Gap between bands −2 and −1 in the continuum model of graphene twisted by 1.25°, with a 20 meV bias

Write wave vectors in the basis of two unit moiré reciprocal vectors, the second 60° anticlockwise of the first, so that G has integer entries and K = (1/3, 1/3). In one valley and in meV, layer 1 has 375 σ·p + 10 with p = k + G + K, and layer 2 has 375 σ·p − 10 with p = k + G − K. Tunnelling from 2 to 1 is T = Σ (90 + 120 σ·n) exp(iq·r), over q = (−1/3, −1/3), (2/3, −1/3), (−1/3, 2/3), where n is q's direction turned anticlockwise by 90°. Number the bands in order as …, −1, 1, …, continuing from the bare cones. Bound Δ = min E₋₁(k) − max E₋₂(k).

Bounds, including those on ‖W‖ and |k| below, are rounded outwards (lower ones down, upper ones up). Percentages and bounds on Δ come from the printed numbers.

T is 90 times one sum of three phases on its diagonal, and 120 times two others off it, and the three sums' squared sizes add up to 9. So W, which is all of H but the kinetic term, has ‖W‖ ≤ 3√(90² + 120²) + 10 ≤ 460.

H has no lowest level, so a truncated matrix A gives no bound by itself. In the window |E| < 150, and for |k| ≤ 0.578, an omitted wave keeps a margin d = 375(|G ± K| − 0.578) − 460 − 150. If every d is positive, the omitted block of H − E has an inverse between ±1/d, even while W is being switched on. So by the Schur complement, with N states kept, bands −2 and −1 lie between levels N/2 − 1 and N/2 of A − R and the same levels of A + R, where R = Σ W|p⟩⟨p|W/d over the omitted states. A bound counts only if it falls inside the window. Where a coarse search puts the edges:

states | least d | E₋₂ at (1/9, −1/18), in A | certified | E₋₁ at Γ, in A | certified
24 | 375(√(7/3) − 0.578) − 610 ≈ −254 | −48.05 | no bound | −6.97 | no bound
48 | 375(√(13/3) − 0.578) − 610 ≈ −46 | −46.57 | no bound | −6.20 | no bound
108 | 375(√(25/3) − 0.578) − 610 ≈ 256 | −46.457 | [−46.480, −46.433] | −6.274 | [−6.306, −6.242]
168 | 375(√(37/3) − 0.578) − 610 ≈ 490 | −46.456 | [−46.457, −46.456] | −6.274 | [−6.275, −6.273]

In A, E₋₂ is too low with 24 or 48 states, and E₋₁ is too low with 24 states and too high with 48 states. Threefold rotations leave 1/3 of the zone, a polygon with corners Γ = (0, 0), M′ = (1/2, −1/2), M = (0, 1/2), K′ = (2/3, −1/3) and K = (1/3, 1/3).

k | bare cones | E₋₂ | E₋₁
Γ | −217, −217 | [−46.7, −46.6] | [−6.3, −6.2]
M′ | −108, −108 | [−119.8, −119.7] | [−2.1, −2.0]
K | −217, 0 | [−114.6, −114.5] | [0.4, 0.5]
K′ | −217, 0 | [−120.4, −120.3] | [−0.5, −0.4]

A is affine in k. On a triangle, the top Ritz value of A + R in the centre's states up to band −2 is convex, and so greatest at a corner. Six triangles give E₋₂ ≤ −10.1:

corners | top Ritz value there
Γ, M, (1/6, 1/6) | −11.8, −114.5, −77.9
Γ, (1/3, −1/6), K | −10.1, −54.8, −96.4
Γ, M′, (1/3, −1/6) | −11.3, −114.4, −78.2
(1/6, 1/6), M, K | −81.0, −113.8, −106.8
(1/3, −1/6), M′, K′ | −81.4, −114.2, −112.8
(1/3, −1/6), K′, K | −71.6, −102.8, −79.8

For E₋₁, add to A − R a large multiple of the projector on the centre's states up to band −2. By its rank, the least eigenvalue is still at most the level that bounds E₋₁. That is concave, and so least at a corner. Six triangles give E₋₁ ≥ −31.9, as the worst cell keeps the better bound that the same test gave on a larger cell, from which it was cut:

corners | least eigenvalue there | bound kept from a larger cell
Γ, M, (1/6, 1/6) | −31.1, −15.4, −3.9 | –
Γ, (1/3, −1/6), K | −27.2, −23.8, −28.5 | –
Γ, M′, (1/3, −1/6) | −30.5, −16.0, −5.7 | –
(1/6, 1/6), M, K | −6.6, −8.3, −6.9 | –
(1/3, −1/6), M′, K′ | −7.4, −9.0, −7.9 | –
(1/3, −1/6), K′, K | −12.7, −18.5, −34.3 | −31.9 on Γ, K′, K

Conversely, E₋₂ ≥ −43.568 at about (0.055, 0), found by the bisection below, and E₋₁ ≤ −6.273 at Γ, so Δ ≤ 37.295. The slack is the distance to that, as a share of its size. Now bisect the worst cell repeatedly, each half keeping its parent's bound if that is better.

triangles | max E₋₂ ≤ | min E₋₁ ≥ | Δ ≥ | slack | time
6 + 6 | −10.1 | −31.9 | −21.8 | 158% | 0.5 s
24 + 24 | −41.9 | −13.0 | 28.9 | 23% | 2.4 s
100 + 100 | −43.552 | −6.321 | 37.231 | 0.17% | 10 s

So 37.231 ≤ Δ ≤ 37.295 meV. Discarding the cells whose bounds rule them out puts the maximum within 0.025 of (0.055, 0), up to symmetry.